Is there a gap in a qubit chain with the moves 010 ↔ 100 and 110 ↔ 111?

Each site of an infinite chain has the states |0⟩, |1⟩, and H = Σhᵢ, where hᵢ acts on 3 consecutive sites as 2P₁ + 2P₂ + (1/2)P₃, with orthogonal projectors on
P₁: |010⟩ − |100⟩
P₂: 2|110⟩ − |111⟩
P₃: |101⟩
Bound Δ, the infimum of the positive spectrum over all finite defects and domain walls between zero-energy states.

Lower bounds on the levels εₘ are rounded down.

Up to period 3, the repeating pattern on which no term acts is 0.

On 4 sites, h₁+h₂ splits the strings on which it acts into connected classes:
0010 0100 1000: [[1,−1,0], [−1,2,−1], [0,−1,1]], eigenvalues 0, 1, 3
0101 1001: [[3,−2], [−2,2]]/2, characteristic polynomial 2x² − 5x + 1, eigenvalues (5 − √17)/4, (5 + √17)/4
0110 0111: [[8,−4], [−4,2]]/5, eigenvalues 0, 2
1010 1100 1101 1110 1111: [[15,−10,0,0,0], [−10,26,0,−8,0], [0,0,21,0,−8], [0,−8,0,20,−8], [0,0,−8,−8,8]]/10, characteristic polynomial 500x⁵ − 4500x⁴ + 14275x³ − 18775x² + 8774x − 568, eigenvalues 0.0766, 0.832, 1.92, 2.59, …
1011: 1/2

On 5 sites, h₁+h₂+h₃ has these classes:
00010 00100 01000 10000: [[1,−1,0,0], [−1,2,−1,0], [0,−1,2,−1], [0,0,−1,1]], characteristic polynomial x(x − 2)(x² − 4x + 2), eigenvalues 0, 2 − √2, 2, 2 + √2
00101 01001 10001: [[3,−2,0], [−2,4,−2], [0,−2,2]]/2, characteristic polynomial 2x³ − 9x² + 9x − 1, eigenvalues 0.127, 1.27, 3.10
00110 00111: [[8,−4], [−4,2]]/5, eigenvalues 0, 2
the 16 strings connected to 01010: eigenvalues 0.0803, 0.138, 0.556, 1.01, …
01011 10011: [[3,−2], [−2,2]]/2, characteristic polynomial 2x² − 5x + 1, eigenvalues (5 − √17)/4, (5 + √17)/4
10110 10111: [[21,−8], [−8,9]]/10, eigenvalues 1/2, 5/2

Lower bounds. Let εₘ be the least nonzero level of m consecutive terms with open ends. Terms more than 2 apart commute, so their products are ≥ 0, and ‖h‖ ≤ 2. Squaring the block and adding its translates, as Knabe did, then gives Δ ≥ (mεₘ − 2² × 2)/(m − 2), which no length below makes positive. A semidefinite program also looks for a γ for which H² − γH splits into positive m-term pieces and positive distant products, so Δ ≥ γ.
m | largest matrix | εₘ ≥ | in the class of | unknowns in the program | γ | seconds
3 | 16 | 0.0802 | 01010 | 23 | fails (≈ −0.015) | 0.02
4 | 43 | 0.0810 | 001010 | 155 | fails (≈ −0.0011) | 0.05
5 | 102 | 0.0591 | 0000101 | – | not run | <0.01
6 | 225 | 0.0441 | 00000101 | – | not run | 0.03

Upper bounds. H maps a finite defect in such patterns only to other shapes and positions of it, and any positive level among these is at least Δ (z is the Bloch phase per step, tried at ±1). A search of hundreds of defects for low levels gave this example:
- …000 1 000… only hops, in steps of 1. On it H = 2 − z − z⁻¹. Its rank is 0 at z = 1 but 1 at z = −1. So a band rises continuously from zero, as about 1.0 times the squared change in wave number.

Hence Δ = 0, and no block of any length could give a positive bound.